Torsional levels of 1,1,2,2-tetrachlorodisilane

Let φ be the H–Si–Si–H dihedral angle of 1,1,2,2-tetrachlorodisilane (SMILES Cl[SiH](Cl)[SiH](Cl)Cl). In cm⁻¹, on 2π-periodic functions,

H = −F d²/dφ² + V, F = 0.146, V = 266 + 99 cos φ + 43 cos 2φ + 217 cos 3φ + 7 cos 4φ.

V was fitted to MP2/def2-TZVP energies along a relaxed scan (rms error under 0.5 cm⁻¹ before rounding), and F to the inverse reduced moment of inertia; the rounded numbers define H. Let E₀ < E₁ < … be the levels whose states are even in φ. Bound the ground level E₀ and the spacings above it, and find what they prove about the shape of 1,1,2,2-tetrachlorodisilane. All claims are about this model, not about experiment.

Bounds, including derived ones, the tabulated min U and any figure marked "at least", are rounded outwards (lower ones down, upper ones up). Percentages come from the printed numbers.

Between 0° and 180°, V peaks at 0° (632.0) and 119° (408.9). The well at 64° has V = 68.9655 and V″ = 2003.564, so its harmonic quantum is √(2·0.146·2003.564) = 24.1876 and its harmonic ground level 81.0593. The well at 180° has V = 0.0000 and V″ = 1768.000, so its harmonic quantum is √(2·0.146·1768.000) = 22.7213 and its harmonic ground level 11.3607.

For any S(φ), Barta's inequality with exp S gives E₀ ≥ min U, where U = V − 0.146(S″ + S′²). A cosine series S makes U a polynomial in cos φ, whose minimum is checked by Sturm's theorem.

S = −23 cos φ gives U ≈ 227.38 + 95.64 cos φ + 81.62 cos 2φ + 217.00 cos 3φ + 7.00 cos 4φ, with the minima 4.46 at 65° and 3.36 at 180°.

S = −35.86 cos φ + 10.343 cos 2φ gives a U with the minima 11.3177 at 73° and 11.2711 at 176°.

S = −35.436019 cos φ + 12.2068214 cos 2φ + 0.7768921 cos 3φ gives a U with the minima 12.352416 at 81°, 11.281606 at 172° and 11.281606 at 180°.

cosines in S | best min U found | distance to the upper bound 11.281631, relative to the zero-point energy 11.3 | time
1 | 3.3 | 71% | 90 ms
2 | 11.271 | 0.094% | 100 ms
3 | 11.281606 | 0.00022% | 200 ms

Excited levels need another argument. Keep cos mφ for m ≤ M. Within the omitted waves H ≥ 0.146m², and only the first 4 of them couple back, so a finite matrix bounds every level from below. That floor passes E₂ only from m ≈ √(80.97/0.146) = 23.5. The upper ends are Ritz values, and the results after this table use M = 60. Rows that would repeat the one above are left out.

M | E₀ | E₂ | time
10 | [−47, 19] | [−11, 127] | 9 ms
20 | [−1, 12] | [21, 82] | 20 ms
30 | [11.28100, 11.28192] | [73.9, 81.0] | 20 ms
40 | [11.281630, 11.281631] | [80.972126, 80.972128] | 40 ms
50 | [11.281630, 11.281631] | [80.972126, 80.972127] | 50 ms

In this table Barta's bound with 3 cosines is passed at M = 40. The lowest harmonic level, 11.3607, is too high by at least 0.079.

With E₁ in [55.7630, 55.7631], the spacing E₁ − E₀ is 44.481 to 44.482. The same truncation works in the other sector, where the bounds are subtracted before rounding. Among sin mφ, the lowest level is 22.402 to 22.403 above E₀. E₀ is about 397.6 below the lowest peak, at 119°.

Which levels belong to the well at 64°? A Ritz vector's residual, over the certified distance to the neighbouring levels, bounds the error in any probability (Davis–Kahan), here by 1×10⁻⁷. The weights from 0° to 119°, with its symmetric images, are:

level | energy | weight
E₀ | [11.281630, 11.281631] | ≤ 0.001
E₁ | [55.7630, 55.7631] | ≤ 0.001
E₂ | [80.972126, 80.972127] | ≥ 0.999

So E₂ is the first of these levels to lie mostly in that range, and it is below the well's rim, 408.9. That conformer of 1,1,2,2-tetrachlorodisilane is 69.690 to 69.691 cm⁻¹ above the ground level. Against the well at 180°, the minima alone would say 68.97, and the harmonic levels 69.70.

Gaps and ratios use the printed bounds unless stated. Intermediate decimals and uncertified values are each rounded from full precision, but the harmonic levels and the differences between wells use the printed ones.